The mean radius and mean inverse square radius of a quark pair in the Cornell potential, for l = 1

One particle moves in the 3D continuum with H = −½∇² + V, where V = −2/r + r. Its lowest state with angular momentum l = 1 is ψ, with energy E₀. Enclose the mean radius ⟨r⟩ and the mean inverse square radius ⟨1/r²⟩, using trial functions that are r exp(−κr) times a polynomial of n terms. Bounds are rounded outwards. Widths are taken from the printed bounds; other table entries, intermediate steps and diagnostics use unrounded values.

The bound τ is rounded up, except where it multiplies another number. The table's energies E and the margin after “within” are rounded up too.

As r is convex in 1/r, it lies above its tangent at r = 5/3, 10/3 − 25/(9r). So V ≥ 10/3 − 43/(9r), and the second l = 1 level is at least β = 10/3 − (43/9)²/18 = 3011/1458 ≈ 2.065.

Take the radial trial function φ = (1 + 2r)g, with g = r exp(−7r/3). Averages over the density g²r² are [rᵏ] = (k + 4)!/(24×(14/3)ᵏ). Hφ = hg, with h = −4/(3r) + 131/18 − 40r/9 + 2r². The squared norm is 1 + 30/7 + 270/49 = 529/49, while [(1 + 2r)h] = −14/9 + 83/18 + 65/6 − 465/49 + 405/49 = 5585/441 ≈ 12.6644 and [h²] = 784/243 − 1834/81 + 21001/324 − 14180/189 + 9895/147 − 1800/49 + 4860/343 = 5041993/333396 ≈ 15.1231. So E ≈ 1.1731, which before rounding leaves the variance σ² ≈ 0.024720. By Temple and Eckart, φ's angle to ψ has tan θ ≤ τ = σ/(β − E) = 0.15723/0.89208 ≈ 0.177.

A small angle alone does not bound an unbounded A. But expanding ⟨ψ|A|φ⟩ about either state shows that their means differ by at most τ(Δ + Δ_ψ), where Δ and Δ_ψ are the standard deviations of A in φ and ψ. For A = r, φ has ⟨A⟩ = 1455/1058 ≈ 1.375 and ⟨A²⟩ = 16335/7406, so Δ = 0.5607. The gap limits ψ's spread: Aψ's excited part has the energy ½⟨A′²⟩, so Δ_ψ² ≤ ⟨A′²⟩/(2(β − E)) ≤ 0.7487². So ⟨A⟩ ≤ 1.375 + 0.1762×(0.5607 + 0.7487) < 1.607. From below, A ≥ 0 is enough (Weinhold): ⟨A⟩ ≥ ⟨ψ|A|φ⟩²/1.375 ≥ (1.375 − 0.1762×0.5607)²/(1.375(1 + τ²)) ≈ 1.149.

For A = 1/r², Hardy's inequality for l = 1 gives A ≤ 8T/9. For l = 1, the kinetic energy T obeys T/2 − 2/r ≥ −1, so T ≤ 2(H + 1). The error δ = φ − ψ cos θ has ‖δ‖² ≤ τ²/(1 + τ²) = 0.03013 and, by Temple, ⟨δ|H − E₀|δ⟩ = E − E₀ ≤ σ²/(β − E) = 0.02772. So ⟨δ|T|δ⟩ ≤ 2(0.0277 + 0.0301×2.173) ≈ 0.187. In φ, ⟨A⟩ = 13867/14283 ≈ 0.9709, and since √⟨A⟩ is a norm, cos θ √⟨A⟩ in ψ is within 0.407 of 0.9853. That gives [0.33, 2.00].

Each row takes the round κ with the least τ, in a range set by a numerical estimate of ⟨r⟩, with round coefficients up to n = 2 and Ritz vectors beyond, all evaluated in exact rationals. The times leave out the search:
n | κ | ms | E | σ | τ | ⟨r⟩ in φ | in ψ | ⟨1/r²⟩ in φ | in ψ
1 | 5/3 | 0.3 | 1.22223 | 0.441 | 0.524 | 1.500 | [0.69, 2.26] | 0.9259 | [0.00, 5.55]
2 | 7/3 | 0.5 | 1.17308 | 0.157 | 0.177 | 1.375 | [1.14, 1.61] | 0.9709 | [0.33, 2.00]
3 | 8/3 | 2 | 1.16952 | 0.116 | 0.131 | 1.371 | [1.21, 1.54] | 0.9523 | [0.45, 1.67]
4 | 7/3 | 2 | 1.16742 | 0.0297 | 0.0332 | 1.361 | [1.325, 1.404] | 0.9543 | [0.80, 1.12]
6 | 5/2 | 2 | 1.16723 | 0.00467 | 0.00520 | 1.360 | [1.354, 1.367] | 0.9548 | [0.931, 0.979]
8 | 11/3 | 4 | 1.16723 | 0.000422 | 0.000470 | 1.3599 | [1.3593, 1.3605] | 0.9548 | [0.9526, 0.9570]
12 | 11/3 | 8 | 1.16723 | 7.16×10⁻⁶ | 7.97×10⁻⁶ | 1.359852 | [1.359843, 1.359862] | 0.954769 | [0.954732, 0.954806]

The last intervals are 0.0014% and 0.0078% of their middles wide. Finite differences (uncertified) give ⟨r⟩ = 1.360 and ⟨1/r²⟩ = 0.9548, and the rest of the spectrum from 2.74, so β keeps 57% of the gap. The worked φ's true tan θ is 0.047, against 0.18. For ⟨r⟩, the true Δ_ψ is 0.521, against the last row's bound of 0.747.